Casimir bounds for spins 2 on a polyhedron of 8 triangles and 2 quadrilaterals

All 8 sites have spin s = 2. H = Σ J Sᵢ·Sⱼ over 16 bonds:
J = 1 on 1–2, 1–3, 1–4, 2–3, 2–4, 2–8, 3–4, 3–6, 4–5, 4–6, 5–6, 5–7, 5–8, 6–7, 6–8, 7–8
Bound E₀, the lowest of its 390,625 energies, by splitting H into solvable pieces.

Bounds are rounded outwards (lower ones down, upper ones up). Gaps, the slack and its shares come from the printed numbers.

If H is a sum of pieces, E₀ is at least the sum of their lowest eigenvalues. S(A) sums the spins on the sites A, so S(A)² = Σ s(s+1) + 2Σ Sᵢ·Sⱼ. Two such spins of sizes a and b, coupled to c (written a ⊗ b → c), have S(A)·S(B) = [c(c+1) − a(a+1) − b(b+1)]/2. Images are under (1 7)(2 8)(3 5)(4 6).

Minimizing each bond, E₀ ≥ −16×2×(2 + 1) = −96. That would need S₄·S(1,2,3,5,6) = −5×6 = −30, below its minimum −22.

A star is a site with some of its neighbours. A linear program shares the couplings among stars:
  0.5 S₄·S(1,2,3,5,6) ≥ −0.5×2×(10 + 1) = −11; likewise S₆·S(3,4,5,7,8)
  0.5 S₂·S(1,3,4,8) ≥ −0.5×2×(8 + 1) = −9; likewise S₈·S(2,5,6,7)
  0.5 S₃·S(1,2,4,6) ≥ −0.5×2×(8 + 1) = −9; likewise S₅·S(4,6,7,8)
  0.5 S₁·S(2,3,4) ≥ −0.5×2×(6 + 1) = −7; likewise S₇·S(5,6,8)
Pairs in several pieces get their full J: 2×0.5 = 1 on 1–2, 1–3, 1–4, 2–3, 2–4, 2–8, 3–4, 3–6, 4–6 (and pairs equivalent by symmetry). So E₀ ≥ −2×11 − 2×9 − 2×9 − 2×7 = −72. No weights do better: ⟨Sᵢ·Sⱼ⟩ = −4 on 1–2, 1–4, 2–3, 2–4, 3–4, 3–6, 4–5, 5–6, 5–8, 6–7, 6–8, 7–8; −6 on 1–3, 2–8, 4–6, 5–7 obeys all such inequalities at this energy. But it makes S(1,2,3,4)² = 24 + 2×(−5×4 − 6) = −28, below its minimum 0.

Adding triangles and tetrahedra:
  0.5 S(1,2,3,4)² ≥ 0; likewise S(5,6,7,8)²
  0.5 S₄·S(5,6) ≥ −0.5×2×(4 + 1) = −5; likewise S₆·S(3,4)
  S₂·S₈ ≥ −2×(2 + 1) = −6
  0.5 S₃·S₆ ≥ −0.5×2×(2 + 1) = −3; likewise S₄·S₅
Pairs in several pieces get their full J: 2×0.5 = 1 on 3–6, 4–6 (and pairs equivalent by symmetry). Subtract the squares' s(s+1) terms, 4×6 = 24. So E₀ ≥ −2×5 − 6 − 2×3 − 24 = −46. Bicliques such as S(2,6)·S(3,4,8) gain nothing.

S(A)², S(B)² and S(A)·S(B) commute, so mixed pieces are solvable too, bonded or not:
  (1/2) S₄·S(1,2,3,5,6) + (1/12) S(1,2,3,5,6)² is least at 2 ⊗ 6 → 4: (1/2)×(−14) + (1/12)×42 = −7/2 [2 images]
  (1/2) S₂·S(1,3,4,8) + (1/8) S(1,3,4,8)² is least at 2 ⊗ 4 → 2: (1/2)×(−10) + (1/8)×20 = −5/2 [2 images]
  −(1/6) S₃·S(4,5,7,8) + (1/24) S(4,5,7,8)² is least at 2 ⊗ 4 → 6: −(1/6)×8 + (1/24)×20 = −1/2 [2 images]
  −(1/4) S₂·S(5,6,7) + (1/8) S(5,6,7)² is least at 2 ⊗ 2 → 4: −(1/4)×4 + (1/8)×6 = −1/4 [2 images]
  (1/4) S₃·S(1,2,6) + (1/24) S(1,2,6)² is least at 2 ⊗ 6 → 4: (1/4)×(−14) + (1/24)×42 = −7/4 [2 images]
  −(1/3) S₄·S(7,8) + (1/12) S(7,8)² is least at 2 ⊗ 4 → 6: −(1/3)×8 + (1/12)×20 = −1 [2 images]
Pairs in several pieces get their full J: 1/2 + 2×1/6 + 2×1/12 = 1 on 1–2; 3×1/4 + 1/6 + 1/12 = 1 on 1–3; 1/2 + 2×1/4 = 1 on 1–4; 1/6 − 1/6 = 0 on 1–5; 1/6 + 2×1/12 − 1/3 = 0 on 1–6; 1/4 − 1/4 = 0 on 1–8; 1/2 + 1/4 + 1/6 + 1/12 = 1 on 2–3, 3–6; 2×1/2 = 1 on 2–4, 2–8, 4–6; 1/4 + 1/6 − 1/6 − 1/4 = 0 on 2–5; 1/4 + 1/6 + 2×1/12 − 1/4 − 1/3 = 0 on 2–6; 1/2 + 2×1/4 + 1/6 − 1/6 = 1 on 3–4; 2×1/6 − 2×1/6 = 0 on 3–5 (and pairs equivalent by symmetry). Subtract the squares' s(s+1) terms, (7/2)×6 = 21. So E₀ ≥ −2×7/2 − 2×5/2 − 2×1/2 − 2×1/4 − 2×7/4 − 2×1 − 21 = −40.

Any state's mean energy bounds E₀ from above. A collinear state with 3, 4, 7, 8 down frustrates 1–2, 3–4, 5–6, 7–8 and gives −12×4 + 4×4 = −32. In a coupled state Sᵢ acts as gᵢS(A) (projection theorem), with g = 1 at first. Joining A to B adds the energy K times the product S(A)·S(B), where K = Σ J gᵢgⱼ over the bonds between them:
  Align S(1,2,6) to 6: g = 1/3, inner bonds 1×4 = 4.
  Align S(4,7,8) to 6: g = 1/3, inner bonds 1×4 = 4.
  S(4,7,8) with S₅, 6 ⊗ 2 → 4: product (20 − 42 − 6)/2 = −14, K = 3×1×(1/3) = 1, energy −14; g scales by (42 − 14)/20 = 7/5 and −2/5.
  S(1,2,6) with S(4,5,7,8), 6 ⊗ 4 → 2: product (6 − 42 − 20)/2 = −28, K = 6×1×(1/3)×(7/15) + 1×(−2/5)×(1/3) = 0.8, energy −22.4; g scales by (42 − 28)/6 = 7/3 and −4/3.
  S(1,2,4…8) with S₃, 2 ⊗ 2 → 0: product (0 − 6 − 6)/2 = −6, K = 3×1×(7/9) + 1×(−28/45) = 77/45, energy −154/15.
So E₀ ≤ 2×4 − 14 − 22.4 − 154/15 = −116/3, with S = 0.

method | certified E₀ | relative gap to −39.433
16 bonds | ≥ −96.000 | 143%
+ 104 stars | ≥ −72.000 | 83%
+ 12 triangles and tetrahedra | ≥ −46.000 | 17%
+ 18 bicliques | ≥ −46.000 | 17%
12 pieces as above | ≥ −40.000 | 1.4%
SDP, ⟨O†O⟩ ≥ 0 for O linear in the spins (16 moments, <0.1 s) | ≥ −48.001 | 22%
SDP, O quadratic (230 moments, <0.1 s) | ≥ −39.652 | 0.56%
collinear | ≤ −32.000 | 19%
coupled | ≤ −38.666 | 1.9%
matrix-product state (80 multiplets kept, S = 0, 0.7 s) | ≤ −39.433 | 0

Uncertified ⟨Sᵢ·Sⱼ⟩, averaged over images, in the matrix-product state (coupled state in brackets): 3.25 (4.00) on 1–2, −4.83 (−4.67) on 1–3, −4.34 (−4.36) on 1–4, −4.17 (−4.67) on 2–3, −4.19 (−4.36) on 2–4, −5.06 (−4.36) on 2–8, 3.73 (3.73) on 3–4, −4.53 (−4.67) on 3–6, −4.21 (−4.36) on 4–6. The last split's slack, −39.433 + 40 = 0.567, divides among its pieces by how far their means in that state (from unrounded correlations) exceed their minima:
piece | mean | minimum | share with images
0.5 S₂·S(1,3,4,8) + 0.125 S(1,3,4,8)² | −2.403 | −2.5 | 34%
−0.25 S₂·S(5,6,7) + 0.125 S(5,6,7)² | −0.153 | −0.25 | 34%
0.5 S₄·S(1,2,3,5,6) + (1/12) S(1,2,3,5,6)² | −3.472 | −3.5 | 10%
−(1/3) S₄·S(7,8) + (1/12) S(7,8)² | −0.972 | −1 | 10%
−(1/6) S₃·S(4,5,7,8) + (1/24) S(4,5,7,8)² | −0.484 | −0.5 | 6%
0.25 S₃·S(1,2,6) + (1/24) S(1,2,6)² | −1.734 | −1.75 | 6%